When do the charges 5 and −6 bind the state (1,0,1)?

An electron in ℝ³ has H = −½Δ − 5/r_A + 6/r_B in atomic units, with A and B fixed R apart. In ξ = (r_A+r_B)/R and η = (r_B−r_A)/R, that state has axial angular momentum m = 1, one node in ξ and no node in η. We enclose the critical distance R* beyond which its energy E is negative.

Bounds are rounded outwards (lower ones down, upper ones up). Gaps and percentages come from the printed bounds, and the last table's shares are rounded down.

Far apart it is A's n = 3 parabolic state with n₁ = 1 and n₂ = 0, and E ≈ −25/18 + 6/R − 27/(5R²), whose first two terms cancel at R = 4.32. By scaling, a level once bound stays so as R grows. At zero energy, 2r_Ar_B·H splits into X = −∂(ξ²−1)∂ + 1/(ξ²−1) + Rξ and Y = −∂(1−η²)∂ + 1/(1−η²) − 11Rη. The state is bound exactly when X's second eigenvalue α and Y's lowest β have α + β < 0.
Put κ² = 2R and x = κ(ξ−1). Expand in Laguerre functions, f = √x e^(−x/2) Σ cₖLₖ⁽¹⁾(x), whose squared norms go as the binomials C(k+1,1). X is the diagonal κ(2k+2) + κ²/2 + ¼, plus D†D with D = x d/dx + ½, minus 0.5κ/(x+2κ). D†D is a sum of squares, Σ ¼C(k+1,1)[k·cₖ₋₁ − (k+2)cₖ₊₁]². The last term is −1/4 plus more squares, since f²x/(x+2κ) is the minimum of (f−d)² + xd²/(2κ) over a second series d with coefficients dₖ. On series Σ (2l+1)uₗPₗ⁽¹⁾(η) of associated Legendre functions, Y has the form Σ C(l+1,2)[(2l+1)(l²+l−11R)uₗ² + 11R(l+2)(uₗ−uₗ₊₁)²]. Dropping squares lowers every eigenvalue, setting coefficients to zero raises it, and the negative pivots of Gaussian elimination count a form's negative eigenvalues. Forms are shown rounded, but their pivots come from the exact ones.

Take κ = 2.2, so R = 2.42, and drop the squares that reach k ≥ 4 or l ≥ 7. X − 12.7 leaves a tail ≥ 11.7 and
−5.88c₀² − 2.96c₁² + 8.76c₂² + 29.28c₃² + 0.25(2c₁)² + 0.5(c₀ − 3c₂)² + 0.75(2c₁ − 4c₃)² + 0.25(c₀ − d₀)² + 0.5(c₁ − d₁)² + 0.75(c₂ − d₂)² + (c₃ − d₃)² + 0.1136(d₀ − d₁)² + 0.3409(d₁ − d₂)² + 0.6818(d₂ − d₃)²,
with the pivots 0.364 (d₀), −5.30 (c₀), 0.920 (d₁), 1.27 (c₁), 1.62 (d₂), 14.1 (c₂), 1.39 (d₃), 12.0 (c₃), so α ≥ 12.7. Y + 12.7 leaves a tail ≥ 42.0 and this matrix:
l | diagonal | to l+1 | pivot
1 | 44.1 | −79.86 | 44.1
2 | 280.5 | −319.4 | 136
3 | 1037 | −798.6 | 286
4 | 2943 | −1597 | 717
5 | 7046 | −2795 | 3485
6 | 10461 | – | 8219
With no negative pivot, β ≥ −12.7, so R* ≥ 2.42.

Take κ = 2.3, so R = 2.645, and zero the coefficients with k ≥ 4 or l ≥ 7. X − 14 leaves the form
−6.755c₀² − 4.31c₁² + 7.335c₂² + 28.18c₃² + 0.25(2c₁)² + 0.5(c₀ − 3c₂)² + 0.75(2c₁ − 4c₃)² + (3c₂)² + 1.25(4c₃)² + 0.25(c₀ − d₀)² + 0.5(c₁ − d₁)² + 0.75(c₂ − d₂)² + (c₃ − d₃)² + 0.1087(d₀ − d₁)² + 0.3261(d₁ − d₂)² + 0.6522(d₂ − d₃)² + 1.087d₃²,
with the pivots 0.359 (d₀), −6.18 (c₀), 0.903 (d₁), −0.0869 (c₁), 1.99 (d₂), 21.7 (c₂), 2.52 (d₃), 392 (c₃), so α < 14. Y + 14 leaves this matrix:
l | diagonal | to l+1 | pivot
1 | 48 | −87.29 | 48.0
2 | 300 | −349.1 | 141
3 | 1092 | −872.9 | 229
4 | 3060 | −1746 | −264
5 | 7260 | −3055 | 18783
6 | 15288 | – | 14791
With one negative pivot, β < −14, so R* < 2.645.

With R tuned, longer cuts close in on R*:
Laguerre terms | Legendre terms | R* ≥ | R* < | gap/R* | time
3 | 2 | 1.19 | 4.64 | 137% | 7 ms
3 | 4 | 2.12 | 2.62 | 20% | 7 ms
4 | 6 | 2.488 | 2.519 | 1.2% | 9 ms
6 | 6 | 2.5097 | 2.5137 | 0.16% | 10 ms
9 | 8 | 2.51289 | 2.51310 | 0.0084% | 20 ms
13 | 8 | 2.5130482 | 2.5130527 | 0.00018% | 30 ms
19 | 10 | 2.51305177 | 2.51305179 | 8.0×10⁻⁷% | 50 ms
The estimate 4.32 was 72% too large.

Past 2.51, separation at E < 0 encloses the energy:
R | E | share of −25/18, at least | large-R series
2.8 | [−0.0528, −0.0527] | 3.7% | 0.0652
3.3 | [−0.151, −0.150] | 10% | −0.0666
4 | [−0.280, −0.279] | 20% | −0.226
5 | [−0.435, −0.434] | 31% | −0.405
7.5 | [−0.695, −0.694] | 49% | −0.685
13 | [−0.961, −0.960] | 69% | −0.959